The anatomy of a DQG certificate for SiNC, (5e, 6o)

The model geometry is linear, with these bond lengths in Å: C–N 1.19; Si–N 1.74. H is the Coulomb Hamiltonian of 5 electrons in the 6 natural orbitals of a ²B₂ CASSCF/def2-SVP solution, with 11 inner orbitals (9 a₁, 1 b₁, 1 b₂) kept full. This finite model is defined by its integrals in double precision, and its lower bounds say nothing about the continuum.

Orbitals (C2v labels; main atomic weights; outer means beyond the valence shells):
1 (b₁): π(C–N); N 2p 68%, C 2p 27%
2 (b₂): π(C–N); N 2p 66%, C 2p 29%
3 (b₂): Si 3pπ
4 (b₂): π*(C–N); C 2p 60%, N 2p 33%
5 (b₁): π*(C–N); C 2p 68%, N 2p 28%
6 (b₁): partly outer π

The determinant Φ with occupations |221000⟩ and unpaired spins up lies at −381.0114 hartree. E is H's lowest doublet eigenvalue, in millihartree (mEh) from there, and −E will be called the correlation energy. Which spin and symmetry blocks of the D, Q and G conditions carry the lower bound, and which squares hold its slack?

Energy bounds are rounded outwards (lower ones down, upper ones up). The gaps and percentages that follow come from the printed numbers, except the channels' shares in Φ and Ψ, which are rounded to add up to 100%.

⟨H⟩ is linear in the one- and two-electron density matrices (the moments), so its minimum under conditions that every state obeys is a lower bound, here certified in interval arithmetic. The minimizing moments are called the optimum. With annihilators a, occupations n = a†a and their total N, ⟨B†B⟩ ≥ 0 for any linear combination B of monomials aa (D), a†a† (Q) or a†a (G). For aaa (T1) or a†aa (T2), the three-electron terms cancel in ⟨B†B + BB†⟩ ≥ 0. T2′ is ⟨B†B + CC†⟩ ≥ 0, where C is of type a†aa and B adds single annihilators to it. The moments are averaged over the doublet (Φ's and Ψ's below, too), and obey the sum rules ⟨S²⟩ = 3/4 and ⟨X(N − 5)⟩ = 0 for X = 1 or a†a. So the 5 electrons form 4 singlet and 6 triplet pairs, and the 7 holes 15/2 and 27/2. The singlet operators are P(p,q) = (a_p↑a_q↓ + a_q↑a_p↓)/√2, P(p,p) = a_p↑a_p↓ and C(p,q) = (a†_p↑a_q↑ + a†_p↓a_q↓)/√2, and the triplets are represented by R(p,q) = a_p↑a_q↑ and M(p,q) = a†_p↑a_q↓. Each condition thus splits into a singlet and a triplet channel, which are matrices with a row for each operator.

Full CI (105 ²B₂ functions) gives a state Ψ with the leading weights |221000⟩ 0.949, |111110⟩ 0.018, |201200⟩ 0.012, |021020⟩ 0.010, |021002⟩ 0.0024, |211100⟩ 0.0021 and occupations 1.951, 1.950, 0.999, 0.051, 0.042, 0.007. Ψ proves E ≤ −70.864 and is numerically exact, so a lower bound's gap to that is its own slack. DQG gives E ≥ −77.86 in 0.05 s, a gap of 6.996 mEh, or 9.9% of the correlation energy.

The multipliers found write H − L = Σ w B†B, with L the bound and w ≥ 0 in mEh, up to the sum rules and the spin average. So in Φ the squares add up to −L = 77.86 mEh. These are the largest, with the leading terms of each normalized B (all such details are uncertified).
block | terms of B that annihilate Φ | its other terms | w | ⟨B†B⟩ in Φ | product
G singlet A₁ | 0.60 C(1,5) − 0.58 C(2,4) + 0.43 C(1,6) + … | −0.16 C(4,2) − 0.15 C(3,3) + 0.14 C(5,1) + 0.04 C(1,1) + 0.04 C(2,2) + … | 969 | 0.048 | 46.5
G singlet A₁ | 0.72 C(1,6) + 0.31 C(2,4) + 0.22 C(3,4) + … | −0.36 C(3,3) + 0.10 C(2,2) + 0.08 C(1,1) + 0.08 C(3,2) + 0.08 C(4,3) + … | 684 | 0.018 | 12.3
G triplet A₁ | 0.56 M(2,4) + 0.44 M(1,1) − 0.36 M(1,5) + … | −0.08 M(4,2) + 0.06 M(5,1) − 0.05 M(3,3) − 0.03 M(4,3) + 0.02 M(6,1) + … | 510 | 0.011 | 5.61
D singlet A₁ | 0.70 P(6,6) + 0.65 P(5,5) + 0.18 P(5,6) + … | 0.12 P(1,1) + 0.05 P(2,2) | 236 | 0.017 | 4.01
That is 88% of the sum.

In Ψ they add up to the gap, and the bound would be exact if every B annihilated Ψ. These are the largest there.
block | terms of B that annihilate Φ | its other terms | w | ⟨B†B⟩ in Ψ | product
G singlet A₁ | 0.60 C(1,5) − 0.58 C(2,4) + 0.43 C(1,6) + … | −0.16 C(4,2) − 0.15 C(3,3) + 0.14 C(5,1) + 0.04 C(1,1) + 0.04 C(2,2) + … | 969 | 0.0013 | 1.26
G singlet A₁ | 0.72 C(1,6) + 0.31 C(2,4) + 0.22 C(3,4) + … | −0.36 C(3,3) + 0.10 C(2,2) + 0.08 C(1,1) + 0.08 C(3,2) + 0.08 C(4,3) + … | 684 | 0.0016 | 1.09
G triplet A₁ | 0.56 M(2,4) + 0.44 M(1,1) − 0.36 M(1,5) + … | −0.08 M(4,2) + 0.06 M(5,1) − 0.05 M(3,3) − 0.03 M(4,3) + 0.02 M(6,1) + … | 510 | 0.00086 | 0.439
G singlet A₁ | 0.43 C(1,6) − 0.34 C(5,6) − 0.32 C(4,4) + … | 0.42 C(3,3) − 0.36 C(2,2) + 0.15 C(1,1) + … | 224 | 0.0015 | 0.336
That is 45% of the sum.

Each channel's share of those two sums, over all its squares before rounding, and the bound without it:
channel | rows | in Φ | in Ψ | E ≥ without it | factor on the gap
D singlet | 21 | 7% | 9% | −82.39 | ×1.65
D triplet | 15 | 1% | 9% | −79.95 | ×1.30
Q singlet | 21 | 4% | 3% | −79.27 | ×1.20
Q triplet | 15 | < 1% | < 1% | −77.86 | ×1.00
G singlet | 36 | 76% | 64% | −265.3 | ×27.8
G triplet | 36 | 12% | 15% | −83.38 | ×1.79

Without the G singlet, the optimum violates G, for example on orbitals 1, 2 [π(C–N)] and 4, 5 [π*(C–N)]. Take B₁ = a†₄↑a₂↑, B₂ = a†₁↑a₅↑ and B₃ = a†₁↓a₅↓.
rounded mean of | Ψ | optimum
B₁†B₁ = n₂↑(1−n₄↑) = n₂↑ − n₂↑n₄↑ | 0.973 | 0.882
B₂†B₂ = (1−n₁↑)n₅↑ = n₅↑ − n₁↑n₅↑ | 0.021 | 0.075
B₃†B₃ = (1−n₁↓)n₅↓ = n₅↓ − n₁↓n₅↓ | 0.021 | 0.075
B₁†B₂ = a†₂↑a₄↑a†₁↑a₅↑ = −a†₁↑a†₂↑a₅↑a₄↑ | 0.054 | 0.283
B₁†B₃ = a†₂↑a₄↑a†₁↓a₅↓ = −a†₁↓a†₂↑a₅↓a₄↑ | 0.073 | 0.271
B₂†B₃ = a†₅↑a₁↑a†₁↓a₅↓ = −a†₁↓a†₅↑a₅↓a₁↑ | 0.009 | −0.008
For B = B₁ − 2B₂ − 2B₃, the last column gives ⟨B†B⟩ = 0.882 + 4×0.075 + 4×0.075 − 4×0.283 − 4×0.271 − 8×0.008 = −0.798, against 0.705 in Ψ.

Without the G triplet, the optimum violates G, for example on orbitals 1 [π(C–N)] and 6 [partly outer π]. Take B₁ = a†₆↑a₁↓ and B₂ = a†₁↑a₆↓.
rounded mean of | Ψ | optimum
B₁†B₁ = n₁↓(1−n₆↑) = n₁↓ − n₁↓n₆↑ | 0.975 | 0.968
B₂†B₂ = (1−n₁↑)n₆↓ = n₆↓ − n₁↑n₆↓ | 0.003 | −0.001
B₁†B₂ = a†₁↓a₆↑a†₁↑a₆↓ = −a†₁↑a†₁↓a₆↓a₆↑ | 0.049 | 0.081
The last column's −0.001 for B₂ is already impossible, and the cross term makes it worse. For B = B₁ − 8B₂, ⟨B†B⟩ = 0.968 − 64×0.001 − 16×0.081 = −0.392, against 0.383 in Ψ.

Without the D singlet, the optimum violates D, for example on orbitals 3 [Si 3pπ] and 4 [π*(C–N)]. Take B₁ = a₄↓a₄↑ and B₂ = a₃↓a₃↑.
rounded mean of | Ψ | optimum
B₁†B₁ = n₄↑n₄↓ | 0.014 | 0.018
B₂†B₂ = n₃↑n₃↓ | 0.002 | −0.005
B₁†B₂ = a†₄↑a†₄↓a₃↓a₃↑ | 0.000 | −0.064
The last column's −0.005 for B₂ is already impossible, and the cross term makes it worse. For B = B₁ + B₂, ⟨B†B⟩ = 0.018 − 0.005 − 2×0.064 = −0.115, against 0.016 in Ψ.

Without the D triplet, the optimum violates D, for example on orbitals 1 [π(C–N)] and 6 [partly outer π]. For B = a₆↑a₁↑, B†B = n₁↑n₆↑ has the rounded mean 0.000 in Ψ, but −0.003 in that optimum.

Without the Q singlet, the optimum violates Q, for example on orbitals 2 [π(C–N)] and 3 [Si 3pπ]. Take B₁ = a†₂↑a†₂↓ and B₂ = a†₃↑a†₃↓.
rounded mean of | Ψ | optimum
B₁†B₁ = (1−n₂↑)(1−n₂↓) = 1 − n₂↑ − n₂↓ + n₂↑n₂↓ | 0.014 | 0.020
B₂†B₂ = (1−n₃↑)(1−n₃↓) = 1 − n₃↑ − n₃↓ + n₃↑n₃↓ | 0.003 | 0.005
B₁†B₂ = a₂↓a₂↑a†₃↑a†₃↓ = a†₃↑a†₃↓a₂↓a₂↑ | 0.000 | −0.051
In the last column the cross term's size exceeds the Cauchy–Schwarz limit √(0.020×0.005) = 0.010. For B = B₁ + B₂, ⟨B†B⟩ = 0.020 + 0.005 − 2×0.051 = −0.077, against 0.017 in Ψ.

Dropping a single symmetry block of G gives these lower bounds, and factors on the gap.
symmetry | rows | singlet | triplet
A₁ | 18 | −261.7 (×27.3) | −83.16 (×1.76)
A₂ | 18 | −80.88 (×1.43) | −77.90 (×1.01)

Adding three-index channels to DQG, one at a time:
added | rows | E ≥ | gap closed | seconds
T1 doublet | 70 | −74.89 | 42% | 0.07
T1 quartet | 20 | −77.21 | 9.3% | 0.04
T2′ doublet | 222 | −71.386 | 93% | 0.3
T2′ quartet | 90 | −74.85 | 43% | 0.09
all four | 402 | −71.382 | 93% | 0.5